Quantum free energy of a cubic–quartic well at T = 1/3

With ħ and Boltzmann's constant 1, H = p²/2 + V on the whole line, and V = x⁴ − 6x³ + (17/2)x². Bound F = −T ln Z, where Z = tr e^(−H/T).

Bounds are rounded outwards (lower ones down, upper ones up), and the gaps between them come from the printed numbers, unless stated otherwise.

Take a Gaussian state centred at 61/20 with variances 11/100 in x and 25/11 in p. By Wick, ⟨x⁴⟩ ≈ 92.71246, ⟨x³⟩ ≈ 29.379125 and ⟨x²⟩ ≈ 9.4125, so ⟨H⟩ ≈ 1.13636 + 92.71246 − 176.27475 + 80.00625 ≈ −2.41968. The variances' product is (n + ½)² = 1/4, and that Bose occupation n gives the entropy S = (n + 1)ln(n + 1) − n ln n = 0. Any state has ⟨H⟩ − TS ≥ F (Gibbs–Bogoliubov), so F ≤ −2.4196.

Oscillator states |n⟩ of frequency 14/15 about 5/3 have ⟨H⟩ ≈ 1.72194n² − 2.98997n + 2.05440, whose lowest values are 0.786, 2.054, 2.962, 8.582, 17.646. By Peierls's inequality their Boltzmann factors sum to at most Z, so all those with n ≤ 39 together give F ≤ 0.7786.

From below, V = (1/2)x² − 3x − 1/4 + P with P = (x² − 3x − 1/2)² ≥ 0. Dropping P lowers every level, and leaves a harmonic well with floor −19/4 at 3 and ω² = 1. The floor plus T ln(2 sinh(ω/2T)), about −4.75000 + 0.48298, gives F ≥ −4.2671.

Golden–Thompson, tr e^(A+B) ≤ tr e^A e^B, puts F above its classical value: Z ≤ √(T/2π) ∫e^(−V/T). The first factor is 0.23033, and interval arithmetic puts the integral at most 455714, so F ≥ −3.8538. Keeping ω²(x − 3)²/2 with the kinetic energy, for ω = 5/4, Mehler's kernel gives Z ≤ √(ω/(2π sinh(ω/T))) ∫exp((κ(x − 3)² − V)/T) with κ = ω²/2 − Tω tanh(ω/2T) ≈ 0.3837. The first factor is 0.09676, and with κ unrounded the integral is at most 490344, so F ≥ −3.5892.

Jensen's inequality for paths about their centroid (Feynman–Hibbs) smears V with variance 1/(12T) = 1/4 into x⁴ − 6x³ + 10x² − (9/2)x + 37/16. The same formula then bounds Z from below, with an integral of at least 299.19, so F ≤ −1.4109. Binding paths to their centroid with frequency ω = 9/2 (Feynman–Kleinert) cuts the variance to v = (T/ω²)(u coth u − 1) ≈ 0.09465, where u = ω/2T, and adds T ln(sinh u/u) − ω²v/2 ≈ 0.4241. The potential is then about x⁴ − 6x³ + 9.068x² − 1.704x + 1.256. Unrounded, it gives an integral of at least 6202.8, so F ≤ −2.4215.

Another split, picked for its gap in a larger basis, is V = (3/2)x² − 6x − 1 + P with P = (x² − 3x − 1)². Now keep P, and let Π project on the harmonic well's lowest states. The levels of ΠHΠ bound F from above. Replacing P by the smaller PΠ(ΠPΠ)⁻¹ΠP (Bazley–Fox) bounds it from below, and changes only finitely many harmonic levels, so the rest sum exactly. Gaps are relative to the estimated mean energy above V's minimum, Δ ≈ 2.29.
states | F ≥ | F ≤ | gap/Δ | time
2 | −3.442 | −0.699 | 120% | <0.01 s
4 | −2.711 | −2.080 | 28% | <0.01 s
6 | −2.486 | −2.360 | 5.5% | <0.01 s
8 | −2.460 | −2.399 | 2.7% | <0.01 s
12 | −2.4470 | −2.4420 | 0.22% | <0.01 s
16 | −2.44527 | −2.44456 | 0.031% | <0.01 s
24 | −2.4451185 | −2.4451102 | 0.00036% | <0.01 s
32 | −2.4451166 | −2.4451164 | 8.7×10⁻⁶% | <0.01 s
With 12 states the first levels lie in [−2.447, −2.442], [1.65, 1.70], [1.91, 1.93], [4.41, 4.49], [5.64, 5.81]. With the first split, 12 states would leave an unrounded gap of 3.3% of Δ.

These are the bounds on F over a range of temperatures, with each simple method's parameters chosen anew.
T | harmonic: F ≥ | classical: F ≥ | Mehler: F ≥ | 32 states | Gaussian: F ≤ | Peierls: F ≤ | Hibbs: F ≤ | Kleinert: F ≤
4/3 | −5.075 | −3.134 | −3.050 | [−2.563, −2.562] | −2.463 | −2.461 | −2.504 | −2.552
2/3 | −4.419 | −3.438 | −3.252 | [−2.448, −2.447] | −2.419 | −2.418 | −2.153 | −2.428
1/3 | −4.268 | −3.854 | −3.590 | [−2.446, −2.445] | −2.419 | 0.779 | −1.410 | −2.421
1/6 | −4.251 | −4.180 | −3.854 | [−2.446, −2.445] | −2.419 | 0.786 | 0.070 | −2.420
1/12 | −4.251 | −4.401 | −4.023 | [−2.446, −2.445] | −2.419 | 0.786 | 1.774 | −2.419